Young-diagram inequalities for an SU(3) strip with two sites, one triangle and one square per cell

For each n ∈ ℤ, the sites aₙ and bₙ have three states (colours), P swaps two sites, and

H = Σₙ [P(aₙ, bₙ) + P(aₙ, aₙ₊₁) + P(aₙ, bₙ₊₁) + P(bₙ, aₙ₊₂)].

Bound the ground-state energy per cell, e, in exact rationals.

Bounds and percentage ranges are rounded outwards (lower ends down, upper ends up), but values after ≈ are rounded to the nearest. The gap and percentages come from the printed bounds.

Averaged over n, let x = ⟨P(aₙ, bₙ)⟩, y = ⟨P(aₙ, aₙ₊₁)⟩, z = ⟨P(aₙ, bₙ₊₁)⟩ and u = ⟨P(bₙ, aₙ₊₂)⟩, so that e = x + y + z + u. A block here is two groups of sites, with one coupling inside each and one between them. The sum P(A) of all swaps in a group equals Σ(column − row) over the boxes of its Young diagram, which has at most three rows and is written by row lengths. The swaps across are P(A; B) = P(A ∪ B) − P(A) − P(B), and α⊗β → γ gives the diagrams of A, B and A ∪ B. A block's lowest level is a linear inequality on the means, and a linear program combines these.

Single bonds give x ≥ −1, y ≥ −1, z ≥ −1 and u ≥ −1, so e ≥ −1 − 1 − 1 − 1 = −4. Such blocks of three gain nothing in x, y, z and u alone.

Blocks of four sites:
- P(a₁, a₃; b₁, a₂) is least for [11]⊗[2] → [211], at −2 + 1 − 1 = −2, tied with [2]⊗[11] → [211] and [2]⊗[2] → [22], so x + 2y + u ≥ −2 (the last optimum had −4).
- P(a₁, a₂, a₄; b₂) is least for [21]⊗[1] → [211], at −2 − 0 = −2, so x + z + u ≥ −2 (was −3).
Then e = (1/2)(x + 2y + u) + (1/2)(x + z + u) + (1/2)z ≥ −1 − 1 − 1/2 = −5/2 = −2.5. An optimal point is x = −1/2, y = −1/2, z = −1, u = −1/2.

Blocks of five sites:
- P(b₁, a₂, b₃, b₄; a₃) is least for [22]⊗[1] → [221], at −2 − 0 = −2, tied with [31]⊗[1] → [311], so x + y + z + u ≥ −2 (was −5/2).
Then e = (x + y + z + u) ≥ −2. An optimal point is x = 0, y = 0, z = −1, u = −1. Such blocks of six gain nothing in x, y, z and u alone.

All two-group blocks of up to six among seven consecutive sites (ordered a₁, b₁, a₂, …), with 12 unknowns, stay at −2.

From above, take products of antisymmetrized blocks. A swap is −1 inside one, and between blocks its mean is the chance of equal colours. Periods of 1, 2, 3 and 4 cells were searched.
- Single sites, repeated every two cells: give colour 1 to a₁, colour 2 to b₁, b₂ and colour 3 to a₂. Then x = 0, y = 0, z = 0 and u = 0, so e ≤ 0.
- Pairs, repeated every three cells: antisymmetrize a₁b₂ in colours {1, 2} and a₃b₃ in colours {1, 2}; give colour 3 to b₁, a₂. Then x = (2×0 − 1)/3 = −1/3, y = (2×0 + 1/2)/3 = 1/6, z = (−1 + 2×0)/3 = −1/3 and u = (2×0 + 1/2)/3 = 1/6, so e ≤ −1/3 ≈ −0.3333.
- Up to three sites, repeated every three cells: antisymmetrize a₁b₁b₂ in a singlet and a₂a₃b₃ in a singlet. Then x = (−2×1 + 1/3)/3 = −5/9, y = (2×1/3 − 1)/3 = −1/9, z = (−2×1 + 1/3)/3 = −5/9 and u = 1/3, so e ≤ −8/9 ≈ −0.8889.

Numerically, weighted clusters of 9 sites certify e ≥ −1.749 (1 s), and a matrix-product state of bond dimension 32 certifies e ≤ −1.452 (4 s). The gap between the rational bounds −2 and −8/9 is 1.11, about 40% of the best upper bound's depth below the infinite-temperature energy of 4/3. By the numerical bounds, the rational lower bound's own error is 22 to 50% of that gap.

The matrix-product state has x = −0.689, y = −0.216, z = −0.425 and u = −0.123 (uncertified).

With coupling J on the u bonds, e = x + y + z + Ju. Other blocks then matter too:
- 2P(a₁, a₂; b₂) − P(a₁, a₂) is least for [11]⊗[1] → [111], at 2(−3 + 1) − (−1) = −3, tied with [2]⊗[1] → [21], so 2x − y + 2z ≥ −3.
- P(a₁, b₂, a₃, b₃; a₂) is least for [22]⊗[1] → [221], at −2 − 0 = −2, tied with [31]⊗[1] → [311], so x + 2y + z ≥ −2.
- P(b₁, a₂, b₃, a₄, b₄; a₃) is least for [32]⊗[1] → [321], at 0 − 2 = −2, tied with [41]⊗[1] → [411], so x + 2y + z + u ≥ −2.

J | optimal x, y, z, u | e ≥
0 to 3/5 | −1, −1/5, −3/5, 0 | −9/5
3/5 to 1 | −1, 0, −1/2, −1/2 | −3/2 − (1/2)J
1 to 4 | −1, 0, 0, −1 | −1 − J